Handy–Bessis bounds for a planar rotor in the potential cos φ + 2 cos 2φ + 12 cos 3φ

A planar rotor has H = n² + V in units of its rotational constant, with V = cos φ + 2 cos 2φ + 12 cos 3φ and n = −i d/dφ on functions of period 2π. V has local minima of −12.6 at φ ≈ ±1.09; a local minimum of −11.0 at φ = π; local maxima of 10.5 at φ ≈ ±2.12; a local maximum of 15.0 at φ = 0. Bound the lowest level, E₀.

Bounds, including derived ones, are rounded outwards (lower ones down, upper ones up). Widths come from the printed numbers, and keep two significant digits.

The lowest state has no node, so cₜ = ∫ψ cos tφ dφ are the moments of a positive measure. For a test function h, (H − E)h = R with
  R = −h″ + (cos φ + 2 cos 2φ + 12 cos 3φ − E)h.
At E = E₀, ∫Rψ dφ = 0. Taking h = cos tφ gives
  6cₜ₊₃ + cₜ₊₂ + 0.5cₜ₊₁ + [t² − E]cₜ + 0.5cₜ₋₁ + cₜ₋₂ + 6cₜ₋₃ = 0
With c₀ = 1, in terms of E, c₁ and c₂,
  c₃ = (E − c₁ − 2c₂)/12
  c₄ = (−6 − E − 23c₁ + 12Ec₁ − 76c₂)/72
  c₅ = (−33 − E − 221c₁ − 6Ec₁ − 103c₂ + 36Ec₂)/216
  c₆ = (−2508 − 319E + 36E² + 403c₁ − 60Ec₁ + 866c₂ − 144Ec₂)/2592
  c₇ = (6162 + 577E − 72E² − 1273c₁ − 7644Ec₁ + 432E²c₁ + 41152c₂ − 2808Ec₂)/15552

Their Toeplitz matrix must be positive. Where that fails, some h has R > 0, which the integral above forbids at E₀. At E = −6.5,
  h = 2800 − 1100 cos φ + 700 cos 2φ − 2200 cos 3φ + 400 cos 4φ + 300 cos 6φ − cos 7φ
  h″ = 1100 cos φ − 2800 cos 2φ + 19800 cos 3φ − 6400 cos 4φ − 10800 cos 6φ + 49 cos 7φ
  R = 5150 − 1800 cos φ + 5100 cos 2φ + 750 cos 3φ + 2294 cos 4φ + 2349 cos 5φ − 50.5 cos 6φ + 2494.5 cos 7φ + 299.5 cos 8φ + 1799 cos 9φ − 6 cos 10φ
R is positive, with minimum 42 at φ ≈ ±1.10. As h > 0 too, the local energy E + R/h exceeds E, and E₀ > −6.5 (Barta).
The table has the best bounds found as more moments are used, each with an exactly checked h. Diagonalization guides the search for E. The interval's width is relative to the first excitation energy, E₁ − E₀ ≈ 0.0409.

moments up to | largest parity block | E₀ | width | seconds
harmonic 4 | 3 | [−12.415, 10.900] | 570 | 0.03
harmonic 6 | 4 | [−8.693, 0.539] | 230 | 0.03
harmonic 8 | 5 | [−8.154, −0.167] | 200 | 0.04
harmonic 10 | 6 | [−6.286, −4.935] | 33 | 0.04
harmonic 12 | 7 | [−5.809, −5.703] | 2.6 | 0.05
harmonic 14 | 8 | [−5.776, −5.739] | 0.90 | 0.06
harmonic 16 | 9 | [−5.7595, −5.7546] | 0.12 | 0.08
harmonic 20 | 11 | [−5.757099, −5.757064] | 8.6×10⁻⁴ | 0.1
harmonic 24 | 13 | [−5.757081582, −5.757081534] | 1.2×10⁻⁶ | 0.2

Let E* be the lowest level for V = cos φ + 2 cos 2φ + 6 cos 3φ. With test functions h,
  R = −h″ + (cos φ + 2 cos 2φ + 6 cos 3φ − E)h
  3cₜ₊₃ + cₜ₊₂ + 0.5cₜ₊₁ + [t² − E]cₜ + 0.5cₜ₋₁ + cₜ₋₂ + 3cₜ₋₃ = 0
  c₃ = (E − c₁ − 2c₂)/6
  c₄ = (−3 − E − 11c₁ + 6Ec₁ − 19c₂)/18
  c₅ = (−30 − E − 101c₁ − 12Ec₁ − 100c₂ + 36Ec₂)/108
At E = −2.3,
  h = 21900 + 6000 cos φ − 9200 cos 2φ − 12000 cos 3φ + 1500 cos 5φ + 1000 cos 6φ − cos 7φ
  h″ = −6000 cos φ + 36800 cos 2φ + 108000 cos 3φ − 37500 cos 5φ − 36000 cos 6φ + 49 cos 7φ
  R = 8170 + 3500 cos φ + 5340 cos 2φ + 1700 cos 3φ + 4547 cos 4φ + 1849 cos 5φ + 3049.5 cos 6φ + 1948.7 cos 7φ + 5499.5 cos 8φ + 2999 cos 9φ − 3 cos 10φ
R is positive, with minimum 440 at φ ≈ ±1.15. Also h > 0, so E* > −2.3.
At E = −1.7,
  h = −17600 − 11600 cos φ + 14000 cos 2φ + 11000 cos 3φ + 1000 cos 4φ − 2000 cos 5φ − 1000 cos 6φ − cos 7φ
  h″ = 11600 cos φ − 56000 cos 2φ − 99000 cos 3φ − 16000 cos 4φ + 50000 cos 5φ + 36000 cos 6φ + 49 cos 7φ
  R = 11280 + 2480 cos φ + 4500 cos 2φ + 3000 cos 3φ + 397 cos 4φ − 401 cos 5φ − 4700.5 cos 6φ + 449.3 cos 7φ − 7000.5 cos 8φ − 3001 cos 9φ − 3 cos 10φ
R is positive, with minimum 1500 at φ ≈ ±0.828. Here h < 0, so the local energy E + R/h is below E, and E* < −1.7.
Moments up to harmonic 24 put E* in [−2.0585882956, −2.0585882939], and E* − E₀ in [3.6984932384, 3.6984932881].